Umbrella motion of formamidine

Let x measure the pyramidal distortion at the N of NH₂ in formamidine (SMILES N=CN), as mass-weighted distance from planarity along a relaxed path, in units of 0.65 √u Å. In cm⁻¹, on the whole line,

H = −39.9 d²/dx² + V, V = −613.3x² + 713.1x⁴.

V was fitted to MP2/def2-TZVPP energies for |x| ≤ 1.0 (rms error 3 cm⁻¹); the rounded numbers define H. Bound the lowest even and odd levels, E₀ and E₁, and their difference δ. All claims are about this model, not about experiment.

Bounds, including derived ones and any figure marked "at most", are rounded outwards (lower ones down, upper ones up). Widths, ratios and the percentage come from the printed numbers.

V has minima of −131.9 at x = ±0.656, with harmonic quantum 442.5. A tangent to V as a function of x² is an oscillator that lies under it:

V ≈ −150.9 + 42.752x² + 713.1(x² − 0.46)².

Dropping the last term gives E₀ ≥ −110, from −150.9 + √(39.9·42.752). That falls short of the best upper bound below by 83% of the zero-point energy, 129.9. The tangent at x² = 0.6 gives E₁ ≥ 38, from −256.7 + 3√(39.9·242.42).

Bazley and Fox keep part of what was dropped: R² ≥ RPR for any projector P. For that take

V = −4107.456 + 2809.58x² + 713.1(x² − 2.4)².

Its oscillator has states |n⟩ at −4107.456 + 334.817(2n + 1), and R = x² − 2.4 has ⟨n|R|n⟩ = 0.05958(2n + 1) − 2.4 and ⟨n + 2|R|n⟩ = 0.05958√((n + 1)(n + 2)). The rest of V is 713.1R². With P on the first N states of a given parity, only finitely many levels move. For N = 1, R|0⟩ = −2.34|0⟩ + 0.08427|2⟩, so the even block is

[133.40, −140.64; −140.64, −2428.31],

with lowest eigenvalue at least −2437; the first unmoved even level is −1094. The smaller of the two bounds E₀, and is still below the tangent bound. Upper ends in the table are Ritz values in the same N + 1 states.

N | E₀ | E₁ | δ | width/final δ | time
1 | [−2437, 39] | [−1773, 216] | [−1812, 2653] | 30 | 7 ms
2 | [−1117, 6] | [−475, 156] | [−481, 1273] | 12 | 9 ms
4 | [−2.18, −1.98] | [145.90, 146.45] | [147.88, 148.63] | 0.0051 | 10 ms
6 | [−1.98465, −1.98401] | [146.42998, 146.43043] | [148.4139, 148.4151] | 8.1×10⁻⁶ | 9 ms
8 | [−1.9840914, −1.9840831] | [146.4304030, 146.4304053] | [148.41448, 148.41450] | 1.3×10⁻⁷ | 10 ms

The two brackets separate at N = 4. At N = 2 the lower bound on E₀ is off by at most 1200 and the upper one by at most 8.0. The last row also gives E₂ in [461.91450, 461.91489] and E₃ in [823.39034, 823.39064]. Since E₀ < V(0) = 0, the ground state of formamidine dips at planarity; the higher eigenvalues of the last row's matrices show that exactly 1 level lies below the barrier. E₃ − E₂ is 2.4 times δ.

With the same V and other masses, and R chosen afresh for each:

change | kinetic coefficient | N | E₀ | δ | lower end/148.41448
D for H on the N of NH₂ | 23.2 | 8 | [−24.6068, −24.6067] | [83.699, 83.700] | 0.564
T for H on the N of NH₂ | 17.5 | 8 | [−33.5961, −33.5960] | [59.895, 59.897] | 0.404

Gaps and ratios use the printed bounds unless stated. Intermediate decimals and uncertified values are each rounded from full precision. The final bounds are the row N = 8, and the worked block is the row N = 1.